Weighted Anderson clusters for the spin-1 Heisenberg ladder with unequal legs

Each cell n ∈ ℤ has spins aₙ and bₙ of length 1 (ħ = 1), and

H = Σₙ [aₙ·aₙ₊₁ + 2 bₙ·bₙ₊₁ + 1.5 aₙ·bₙ].

Bound the ground-state energy per cell, e, by sharing each coupling among its copies in a finite cluster, equally and then optimally.

Gaps and percentage ranges come from the printed, rounded bounds, and the ranges are rounded outwards (lower ends down, upper ends up).

If the translates of K add up to H, then e is at least K's lowest level. All bounds are verified and rounded outwards. On the consecutive sites a₁, b₁, a₂, b₂ (written a₁…b₂), equal shares give

K = a₁·a₂ + 2 b₁·b₂ + (3/4) (a₁·b₁ + a₂·b₂).

For total spin 0, with a₁ + b₁ of length 0, 1 or 2, the matrix is [[−3, −2√3, 0], [−2√3, −3, −√15/2], [0, −√15/2, −3]]. The sectors of K begin at −(6 + 3√7)/2 ≈ −6.969 for total spin 0 (3 multiplets), −5.923 for 1 (6), −3.808 for 2 (6), −0.5 for 3 (3) and 4.5 for 4 (1). So e ≥ −6.969.

On b₁…b₃, equal shares give

K = a₂·a₃ + b₁·b₂ + b₂·b₃ + (3/4) (a₂·b₂ + a₃·b₃).

The lowest sectors of K begin at −5.153 for total spin 0 (6 multiplets), −6.2111 for 1 (15), −4.857 for 2 (15) and −2.649 for 3 (10). So e ≥ −6.212.

The lowest multiplet has ⟨b₁·b₂⟩ = −1.41 and ⟨b₂·b₃⟩ = −1.34; ⟨a₂·b₂⟩ = −1.15 and ⟨a₃·b₃⟩ = −1.36. To first order, moving part of a positive coupling to a copy with a higher mean raises the level. Optimizing and rounding gives

K = a₂·a₃ + b₁·b₂ + b₂·b₃ + 1.25 a₂·b₂ + 0.25 a₃·b₃.

The lowest sectors of K begin at −5.139 for total spin 0, −6.164 for 1, −5.254 for 2 and −3.488 for 3. So e ≥ −6.164.

Matrix-product states of bond dimension χ give e ≤ −5.230 (χ = 2), −5.539 (χ = 4), −5.596 (χ = 8), −5.628 (χ = 16), −5.635 (χ = 32) and −5.637 (χ = 48). For 7 of the 12 clusters tried, picked by their results, the table has the lower bound with equal shares, that level's total spin, and the bound with optimized shares. A gap is the distance to −5.637 as a fraction of |e| ≈ 5.637.

cluster | spins | states | equal shares | total spin | gap | optimized | gap | time
a₁…b₂ | 4 | 81 | −6.969 | 0 | 24% | −6.969 | 24% | 0.01 s
b₁…b₃ | 5 | 243 | −6.212 | 1 | 10% | −6.164 | 9.3% | 0.03 s
b₁…a₄ | 6 | 729 | −5.935 | 2 | 5.3% | −5.916 | 4.9% | 0.06 s
b₁…b₄ | 7 | 2187 | −5.978 | 1 | 6.0% | −5.869 | 4.1% | 0.1 s
a₁…b₄ | 8 | 6561 | −6.046 | 0 | 7.3% | −5.850 | 3.8% | 0.5 s
a₁…a₅ | 9 | 19683 | −5.917 | 1 | 5.0% | −5.807 | 3.0% | 2 s
b₁…b₅ | 9 | 19683 | −5.887 | 1 | 4.4% | −5.773 | 2.4% | 1 s

So −5.773 ≤ e ≤ −5.637. The lower bound comes from the row b₁…b₅, whose shares are listed below. Optimized, b₁…b₄ already beats the −5.887 of nine spins with equal shares. On b₁…b₄ optimizing gains 0.109. With the rest kept equal, reweighting aₙ·aₙ₊₁ alone recovers 0.2% of the unrounded gain; bₙ·bₙ₊₁ alone, 25%; aₙ·bₙ alone, 48% (separate gains need not add up).

On b₁…b₅, the rounded shares below, listed from left to right, prove e ≥ −5.773. At the optimum, some state of the lowest level gives all copies of a term one mean. The means are uncertified.

term | copies' means at equal shares | new shares | common mean at the optimum | trial state
aₙ·aₙ₊₁ | −1.37, −1.18, −1.37 | 0.33, 0.48, 0.19 | −1.279 | −1.218
bₙ·bₙ₊₁ | −1.46, −1.19, −1.24, −1.36 | 0.28, 0.66, 0.72, 0.34 | −1.273 | −1.228
aₙ·bₙ | −1.23, −1.26, −1.23, −1.50 | 0.29, 0.69, 0.51, 0.01 | −1.298 | −1.309

The classical energy is −4.5, so fluctuations deepen it by 25.2 to 28.3%. Linear spin-wave theory gives −5.5707, above [−5.773, −5.637].

With coupling J on aₙ·bₙ, the cluster b₁…b₃ has these rounded best shares. The upper bounds use χ ≤ 16.

J | equal-share bound | shares of bₙ·bₙ₊₁ | aₙ·bₙ | e ≥ | e ≤
0.375 | −5.105 | 1, 1 | 0.3, 0.075 | −5.096 | −4.376
0.75 | −5.383 | 1, 1 | 0.7, 0.05 | −5.357 | −4.732
2.25 | −7.222 | 1, 1 | 1.75, 0.5 | −7.166 | −6.677
3 | −8.338 | 1, 1 | 2.25, 0.75 | −8.276 | −7.828